8 + 3 unequal charges on the sphere S² with the Coulomb repulsion 1/r

11 classical particles lie on the unit sphere in ℝ³: 8 of kind A with charge q = 1 and 3 of kind B with charge q = 3. A pair at chord distance r has the energy qq′ times 1/r. Enclose the lowest total energy E₀.

Bounds are rounded outwards (lower ones down, upper ones up). Unless stated otherwise, gaps come from the printed bounds.

With t = x·y = 1 − r²/2, two unit charges have f(t) = 1/(2 − 2t)^(1/2). The zonal polynomials of S² are P₁ = t, P₂ = (3t² − 1)/2, P₃ = (5t³ − 3t)/2, P₄ = (35t⁴ − 30t² + 3)/8, … By the addition theorem, Σ_ij z_i z_j P_k(t_ij) ≥ 0 for any weights z.

First take z = q. Then any h = Σ c_k P_k ≤ f with c₁, c₂, … ≥ 0 gives E₀ ≥ [289c₀ − 35h(1)]/2, as Σq = 17 and Σq² = 35. That is the Delsarte–Yudin problem for M = 289/35 ≈ 8.257 equal particles. If their low multipoles vanished, a particle's partners would have Σ t^j = M⟨t^j⟩ − 1, with the uniform average ⟨t^j⟩, that is −1, 1.7524, −1, 0.6514, … The best h of degree m touches f at the nodes t of their Gauss or Radau rule, with weights w, and proves 17.5 Σ w f. The table uses the unrounded t and w.
m | t (w) | f(t) | lower bound
1 | −0.138 (7.26) | 0.6629 | 84.18
2 | −1 (1.67), 0.120 (5.59) | 0.5000, 0.7539 | 88.31
3 | −0.716 (2.9), 0.247 (4.36) | 0.5397, 0.8147 | 89.52

A single h touches f at the same t for all pairs, whatever their charges. Instead give pairs of the kinds a and b their own h_ab = c_ab + Σ G_k[a, b] P_k ≤ f. If the matrices G_k are positive semidefinite, each multipole term T_k = ½ Σ_ij q_i q_j G_k[a_i, a_j] P_k(t_ij) is nonnegative, and E is a constant plus Σ_pairs qq′(f − h_ab) + Σ T_k. A certificate of degree 4, checked in interval arithmetic, is
h_AA = 0.84499 + 0.5691 P₁ + 0.3405 P₂ + 0.1698 P₃ + 0.0534 P₄
h_AB = 0.80737 + 0.4644 P₁ + 0.2115 P₂ + 0.0654 P₃ + 0.0055 P₄
h_BB = 0.77186 + 0.379 P₁ + 0.1314 P₂ + 0.0252 P₃ + 0.0006 P₄
The G_k pass an exact positivity test, with determinants 2.2×10⁻⁵, 9.5×10⁻⁶, 1.8×10⁻⁶, 1.8×10⁻⁶. The constant is qq′c_ab for each pair, less ½q² Σ_k G_k[a, a] for each particle:
E₀ ≥ 28 × 0.84499 + 72 × 0.80737 + 27 × 0.77186 − 4 × 1.1328 − 13.5 × 0.5362 = 90.86068.

Semidefinite programs give the best certificates. The middle columns are the dual optimum's nearest shell with at least 0.05 partners, as t (partners), and are uncertified.
degree | A around A | A around B | B around B | lower bound | seconds
1 | −0.0003 (7) | −0.134 (8) | −0.285 (2) | 84.45 | 0.07
2 | 0.32 (5.88) | 0.12 (5.48) | −0.132 (2) | 88.87 | 0.1
4 | 0.571 (3.04) | 0.26 (5.1) | −0.144 (1.43) | 90.867 | 0.2
5 | 0.573 (2.58) | 0.293 (5.22) | −0.063 (0.79) | 90.996 | 0.2
9 | 0.562 (2.56) | 0.302 (5.28) | −0.024 (0.54) | 91.0076 | 0.4
16 | 0.562 (2.56) | 0.302 (5.28) | −0.024 (0.53) | 91.0078 | 0.8

The best of 800 numerical descents (point group C2v) has its nearest pairs in these ranges (up to four in a row).
pairs | t (partners) | energy of all such pairs
A around A | 0.61 to 0.51 (2.5), −0.17 (1), −0.35 to −0.36 (1.5), −0.58 (0.25) | 21.29132
A around B | 0.4 to 0.28 (4), 0.16 (1.33), −0.46 (0.67), −0.54 (1.33) | 53.75494
B around B | −0.02 (0.67), −0.7 (1.33) | 16.05431
So 91.0078 ≤ E₀ ≤ 91.1006. Relative to the correlation energy (the 35.90 saved over random positions), the gap is 4.4% with a single h of degree 3, and with matrices 19% at degree 1, 6.2% at 2, 0.65% at 4, 0.29% at 5, 0.26% at 9 and 0.26% at 16.

From unrounded values, the last gap comes from f − h on AB pairs (33%), T₄ (23%), T₆ (12%), T₃ (12%) and other terms, each no larger (20% in all). In the degree-16 certificate, the top eigenvectors of G₁, G₂, …, times the charges, weight a B 2.4, 1.77, 1, 0.09, −0.97 times as much as an A, against the charge ratio 3.